Using the spin of an open shell in a 2-RDM bound: 9 electrons in 7 orbitals of CrFS with its Cr–S bond stretched to 4.20 Å

CrFS, bent to 120°, with its Cr–S bond stretched from 2.05 to 4.20 Å. It lies in the xy plane. We keep 9 electrons in 7 localized ROHF/def2-SVP orbitals of the quartet, and freeze the other 40. Filled in the mean field: 1 = d(Cr), 2 = σ(Cr–S), 3 = pz(S). Half filled: 4 = dx²−y²(Cr), 5 = d′(Cr), 6 = p(S). Empty: 7 = σ*(Cr–S).

H = Σ h_pq E_pq + ½ Σ (pq|rs)(E_pq E_rs − δ_qr E_ps), where E_pq = a_p†a_q + b_p†b_q, and a and b annihilate up and down electrons. Our bounds are for this finite model, defined by these rounded integrals, with h_pq = h_qp, (pq|rs) = (qp|rs) = (rs|pq) and all others zero. All energies are in millihartree.
h11 = −3514, h22 = −2325, h33 = −2324, h44 = −3524, h55 = −3519, h66 = −2332, h77 = −2074, h12 = 1, h14 = −5, h16 = 4, h17 = 14, h24 = 47, h26 = 2, h27 = 119, h35 = 5, h46 = −2, h47 = 56
(11|11) = 782, (11|22) = 179, (11|33) = 124, (11|44) = 731, (11|55) = 732, (11|66) = 124, (11|77) = 292, (22|22) = 340, (22|33) = 345, (22|44) = 181, (22|55) = 179, (22|66) = 346, (22|77) = 210, (33|33) = 468, (33|44) = 125, (33|55) = 124, (33|66) = 418, (33|77) = 185, (44|44) = 806, (44|55) = 744, (44|66) = 125, (44|77) = 293, (55|55) = 806, (55|66) = 124, (55|77) = 293, (66|66) = 474, (66|77) = 186, (77|77) = 227
(12|12) = 2, (14|14) = 31, (15|15) = 31, (17|17) = 6, (23|23) = 20, (24|24) = 2, (25|25) = 1, (26|26) = 20, (27|27) = 68, (36|36) = 26, (37|37) = 6, (45|45) = 31, (47|47) = 6, (57|57) = 5, (67|67) = 6
(11|12) = 2, (11|16) = −1, (11|17) = −5, (11|24) = −14, (11|26) = −1, (11|27) = 71, (11|35) = −3, (11|46) = 1, (11|47) = −9, (22|12) = −2, (22|14) = 1, (22|24) = 1, (22|27) = −82, (22|35) = 1, (22|47) = −6, (33|12) = −2, (33|14) = 1, (33|24) = 3, (33|27) = −110, (33|35) = 2, (33|47) = −6, (44|12) = 1, (44|16) = −1, (44|17) = −4, (44|24) = −16, (44|26) = −1, (44|27) = 71, (44|35) = −3, (44|46) = 1, (44|47) = −13, (55|12) = 4, (55|14) = 1, (55|16) = −1, (55|17) = −5, (55|24) = −14, (55|27) = 71, (55|35) = −3, (55|46) = 1, (55|47) = −11, (66|12) = −2, (66|14) = 1, (66|24) = 3, (66|27) = −111, (66|35) = 2, (66|47) = −6, (77|17) = −1, (77|24) = −3, (77|27) = 11, (77|35) = −1, (77|47) = −2
(12|17) = 2, (12|27) = 1, (14|47) = −2, (15|45) = −1, (15|57) = 2, (23|34) = 1, (23|37) = −10, (24|27) = −4, (24|47) = 3, (25|45) = −1, (25|57) = 2, (26|46) = 1, (26|67) = −11, (27|35) = −1, (27|47) = 2

A doublet trial state has energy at most −14814.519, which is proved. Our target is to show that the energy E of the lowest quartet is higher. The variational 2-RDM (two-electron reduced density matrix) lower bound, or bootstrap, is a semidefinite program. Its unknowns are the one- and two-body moments (expectation values), and it minimizes ⟨H⟩ under conditions that the true state meets. The moments that it finds, the minimizer, need not be those of any state. They can be taken real, and averaged over spin rotations and the changes of orbitals' signs that leave H unchanged. For an open shell, averaging over rotations makes the program smaller but the bound weaker. We start with the sum rules ⟨N⟩ = 9, ⟨E_pq N⟩ = 9⟨E_pq⟩ and ⟨S²⟩ = 15/4, and with ⟨O†O⟩ ≥ 0 for every O that removes two electrons (the P condition), adds two (Q) or moves one (G). Our plan from the start is to take the state with Sz = S in place of the average over rotations. In the first step we compare that with some cheap conditions. At each later step we try further conditions, going on to larger ones, up to a limit, if none gains much. We shortlist them by their results, and from that list keep the cheapest that meets the target, or else the cheapest that gains at least half as much as the best.

For orbital 1, say, α1 = a1†a1, β1 = b1†b1, α1′ = 1 − α1, n1 = E11, m1 = 2 − n1, q1 = n1 − 1, S1 is its spin, and s1 and d1 project on single and double occupation. A configuration lists the number of electrons in each orbital. The upper bound comes from a trial state, here the lowest quartet eigenvector, at −14812.156. Its main configurations, with their weights rounded down, are 2221110 85.7%, 2121111 8.7%, 2021112 5.3%, 1222110 0.05%, 2121120 0.02%. Numbers are computed in floating point unless they are called proved. Proved bounds are rounded outwards. Unproved energies and gains can be off by 1 in their last digit, as we round them so that they add up. Working uses the printed numbers, an expectation value given without working uses the unrounded moments, and a 0 may be a small number rounded.

Step 1. P, Q and G give −14821.570, which leaves a gap of 9.414. We show a few of the moments, rounded, in units of 10⁻⁴. We mostly pick ones that differ a lot from the trial state's, or that a test below depends on.
moment | meaning | trial state | minimizer
d7 | σ*(Cr–S) doubly occupied | 542 | 934
m3 | holes in pz(S) | 1 | 1205
m2q6 | holes in σ(Cr–S) times excess electrons in p(S) | 2 | 815
m3q6 | holes in pz(S) times excess electrons in p(S) | 0 | 1000
S4·S6 | spin correlation of dx²−y²(Cr) and p(S) | 2057 | 667
S5·S7 | spin correlation of d′(Cr) and σ*(Cr–S) | 193 | 483
E72² | a pair from σ(Cr–S) to σ*(Cr–S) | −4304 | −5450
Against the trial state, the minimizer changes the terms of H that move no electrons by −2.65. Among the others, it saves most on moving a pair from σ(Cr–S) to σ*(Cr–S) (−7.80).

In this step we search separately for inequalities that involve the total spin, and reserve up to two numbered tests for them, even if other kinds of test promise more. To find the other numbered tests, we scan thousands of simple inequalities at the minimizer, and pick a few that it breaks, favouring short ones with a large estimated gain.

(1) While σ*(Cr–S) holds one electron, the other orbitals have spin 1 or 2, to make 3/2 in all. Then S7·S = ½(S² + S7² − (S − S7)²) is 5/4 or −¾. So S7·S ≤ (5/4) s7.
⟨S7·S⟩ = ⟨¾ s7 + S1·S7 + S2·S7 + S3·S7 + S4·S7 + S5·S7 + S6·S7⟩ = ¾(610) + 1 + (−38) + 14 + 438 + 483 + (−254) = 1101.5
⟨(5/4) s7 − S7·S⟩ = (5/4)(610) − 1101.5 = −339, which is impossible. The trial state gives 537. Mixing in 339/876 ≈ 39% of the trial state would repair it, so alone it can close at most that much of the gap.

(2) The spin of d′(Cr) can couple to σ*(Cr–S) only while that holds one electron, and S5·S7 is −¾ in a singlet and ¼ in a triplet. So S5·S7 ≤ ¼ s7.
⟨¼ s7 − S5·S7⟩ = ¼(610) − 483 = −330.5, which is impossible. The trial state gives 26.5.

(3) X = α6 + β6 − α2′ − α3′ − β3′ takes integer values, so X(X − 1) ≥ 0.
⟨½X(X − 1)⟩ = ⟨α2′ + α3′ + β3′ + α2′α3′ + α2′β3′ − α2′α6 − α2′β6 + α3′β3′ − α3′α6 − β3′α6 − α3′β6 − β3′β6 + α6β6⟩ = 1191 + 603 + 603 + 13 + 24 − 753 − 846 + 1 − 534 − 568 − 568 − 534 + 1033 = −335, which is impossible. The trial state gives 1.6.

Erdahl's T1 condition is ⟨O†O + OO†⟩ ≥ 0 for any sum O of products of three annihilators. The three-body terms cancel. T2 is like T1, but for products of a creator followed by two annihilators. T2′ extends T2 by letting each of its two squares add its own single annihilators, on any of the same orbitals, to O. Braces limit O to some orbitals. We can ask that a few orbitals have a positive reduced density matrix, with only the electron numbers and spins that the other orbitals can complete. Its higher moments are new unknowns, shared with any other condition on those orbitals.
A condition's cost is its number of Lagrange multipliers: one for an equation or inequality, and r(r + 1)/2 for each spin block with r rows, which makes 3724 for P, Q and G. Its least eigenvalue is that of its matrix at the current minimizer, in the moments' units, with a row for each distinct product of operators. Its gain is the rise in the bound when we add it and solve again. A density matrix has a row for each allowed state. Higher moments are chosen to make the least eigenvalue as large as possible, even where kept conditions share them.
Instead of averaging over rotations, we can take the member |ψ⟩ of the multiplet with Sz = S. Its up and down moments are then separate unknowns, the sum rules say that N↑ − 6, N↓ − 3 and S₊ = Σ a_p†b_p annihilate it, and each block has one change in Sz instead of one spin.
To search for good orbitals for a type of condition, we estimate the gains of many choices, solve with up to three of the most promising, and list the best. Other candidates may just take the orbitals of a numbered test. In all we solve with 14 conditions, and list 9.
condition | cost | least eigenvalue | gain
(1) alone | 1 | – | 0.217
(1) for every choice of orbitals | 7 | – | 0.273
density matrix of {5,7} | 14 | −165 | 0.609
(2) for every choice of orbitals | 42 | – | 0.566
(3) for every choice of orbitals | 105 | – | 1.288
density matrix of {2,4,5,7} | 437 | −24 | 1.668
T2′ on {2,5,7} | 606 | −433 | 0.695
T1 on {1,2,4,5,7} | 875 | −441 | 2.369
P, Q and G for Sz = S | 10675 | – | 4.622
Taking Sz = S gains most in this table, but we put a low cap on the others' cost. Adding all of T1 instead would gain 2.638 at a cost of 6958. As planned, we take Sz = S from now on, and the gap falls to 4.792.

Step 2.
moment | meaning | trial state | minimizer
m3 | holes in pz(S) | 1 | 942
m3q6 | holes in pz(S) times excess electrons in p(S) | 0 | 821
α3 − β3 | spin density of pz(S) | 0 | 874
α6 − β6 | spin density of p(S) | 9088 | 8086
E72² | a pair from σ(Cr–S) to σ*(Cr–S) | −4304 | −4875

(4) This tests a diagonal element of T2 on pz(S), p(S) and σ*(Cr–S), with u = a7†b3b6, writing (u,v) for ⟨u†v + vu†⟩.
(u,u) = ⟨β3β6α7′ + β3′β6′α7⟩ = ⟨β6 − β3′β6 + β3′α7 − β6α7⟩ = 1424 − 819 + 76 − 838 = −157, which is impossible. The trial state gives 2.7.

(5) X = α6 + β6 − β2′ − β3′ takes integer values, so X(X − 1) ≥ 0.
⟨½X(X − 1)⟩ = ⟨β2′ + β3′ + β2′β3′ − β2′α6 − β2′β6 − β3′α6 − β3′β6 + α6β6⟩ = 1416 + 908 + 6 − 1026 − 766 − 889 − 819 + 934 = −236, which is impossible. The trial state gives 0.1.

Three sets in braces give the orbitals for each of O's three factors. Spin-resolved P, Q and G count only the part of O|ψ⟩ whose spin equals its Sz = M ≥ 0. With O′ = [S₊, O] and O″ = [S₊, O′], its squared norm is ⟨O†O⟩ − ⟨O′†O′⟩/(2M + 2) + ⟨O″†O″⟩/(2(2M + 2)(2M + 3)).
We solve with 14 conditions, and list 12.
condition | cost | least eigenvalue | gain
T2 on {7}†{3}{6} | 14 | −157 | 0.386
(5) for every choice of orbitals | 105 | – | 1.497
density matrix of {2,3,6} | 116 | – | 1.756
T2′ on {1,2} | 216 | 1.4 | 0.000
density matrices of {1,2,7}, {2,5,7}, {2,6,7} and {3,6,7} | 464 | – | 1.763
T1 on {1,3}{2,7}{2,6,7} | 548 | −265 | 1.183
T1 on {2,3,6,7} | 620 | −159 | 0.685
T2 on {1,2,7}†{2,7}{1,2,7} | 1212 | −245 | 0.997
T2 on {3,6,7} | 1422 | −159 | 0.420
spin-resolved Q | 1687 | −19 | 0.004
spin-resolved P | 1687 | 0 | 0.000
spin-resolved G | 7301 | −4.1 | 0.045
We keep (5) for every choice of orbitals, and the gap falls to 3.295.

Step 3.
moment | meaning | trial state | minimizer
s6 | p(S) singly occupied | 9998 | 6693
m1q4 | holes in d(Cr) times excess electrons in dx²−y²(Cr) | 5 | 149
α3 − β3 | spin density of pz(S) | 0 | 2675
α6 − β6 | spin density of p(S) | 9088 | 5990
E72 | an electron from σ(Cr–S) to σ*(Cr–S) | 1645 | 1443

(6) X = m1 − q4 − q5, or 4 less the electrons in d(Cr), dx²−y²(Cr) and d′(Cr), takes integer values, so X² ≥ X.
⟨X⟩ = ⟨m1 − q4 − q5⟩ = 507 − 56 − 42 = 409
⟨X²⟩ = ⟨4 + 5 α1′ + 5 β1′ − 3 α4 − 3 β4 − 3 α5 − 3 β5 + 2 α1′β1′ − 2 α1′α4 − 2 β1′α4 − 2 α1′β4 − 2 β1′β4 − 2 α1′α5 − 2 β1′α5 − 2 α1′β5 − 2 β1′β5 + 2 α4β4 + 2 α4α5 + 2 β4α5 + 2 α4β5 + 2 β4β5 + 2 α5β5⟩ = 40000 + 5(7) + 5(500) − 3(9893) − 3(163) − 3(9905) − 3(137) + 2(3) − 2(7) − 2(490) − 2(3) − 2(156) − 2(7) − 2(495) − 2(4) − 2(129) + 2(57) + 2(9798) + 2(161) + 2(132) + 2(50) + 2(42) = 145
⟨½X(X − 1)⟩ = ½(145) − ½(409) = −132, which is impossible. The trial state gives 1.7.

(7) X = α4 + β4 − β1′ takes integer values, so X(X − 1) ≥ 0.
⟨½X(X − 1)⟩ = ⟨β1′ − β1′α4 − β1′β4 + α4β4⟩ = 500 − 490 − 156 + 57 = −89, which is impossible. The trial state gives 1.4.

We solve with 15 conditions, and list 12. From a long list like this one we also drop some at random, but never the best of all.
condition | cost | least eigenvalue | gain
(7) alone | 1 | – | 0.294
(6) for every choice of orbitals | 35 | – | 0.837
(7) for every choice of orbitals | 42 | – | 0.614
density matrix of {1,4,5} | 116 | – | 0.840
T2′ on {4,5} | 216 | −6.9 | 0.005
density matrices of {1,2,7}, {2,5,7}, {2,6,7} and {3,6,7} | 464 | – | 0.859
density matrices of {1,2,7}, {2,4,7}, {2,5,7} and {3,4,6} | 464 | – | 0.883
T2 on {1,2,7}†{2,7}{1,2,7} | 1212 | −238 | 0.596
spin-resolved Q | 1687 | −1.3 | 0.000
spin-resolved P | 1687 | 0 | 0.000
T1 on {1,7}{1,2,4,5}{2,4,5,7} | 1812 | −279 | 1.658
spin-resolved G | 7301 | −16 | 0.149
The last addition has raised the gain of spin-resolved G from 0.045 to 0.149. We keep T1 on {1,7}{1,2,4,5}{2,4,5,7}, and the gap falls to 1.637.

That meets the target. All three spin-resolved conditions, in place of our additions, would leave 4.745. Leaving out each addition in turn would lose 2.241 and 1.658. For comparison, P, Q and G for Sz = S would leave 2.434 with all of T1 at a cost of 23016, or 0.000 with all of T2′ at a cost of 276276.

For the conditions that we kept, the Lagrange multipliers write H as a constant plus terms with nonnegative expectation values (a sum-of-squares certificate, too long to print). Rounding them and the trial state, checking in exact arithmetic and rounding the result outwards proves −14813.793 ≤ E ≤ −14812.156.
Evaluating the certificate in the trial state shows where the remaining gap is, rounded so as to add up: 0.008 in P, 0.078 in Q, 1.490 in G, 0.005 in (5) for every choice of orbitals and 0.056 in T1 on {1,7}{1,2,4,5}{2,4,5,7}.

So the lowest quartet lies above the lowest doublet.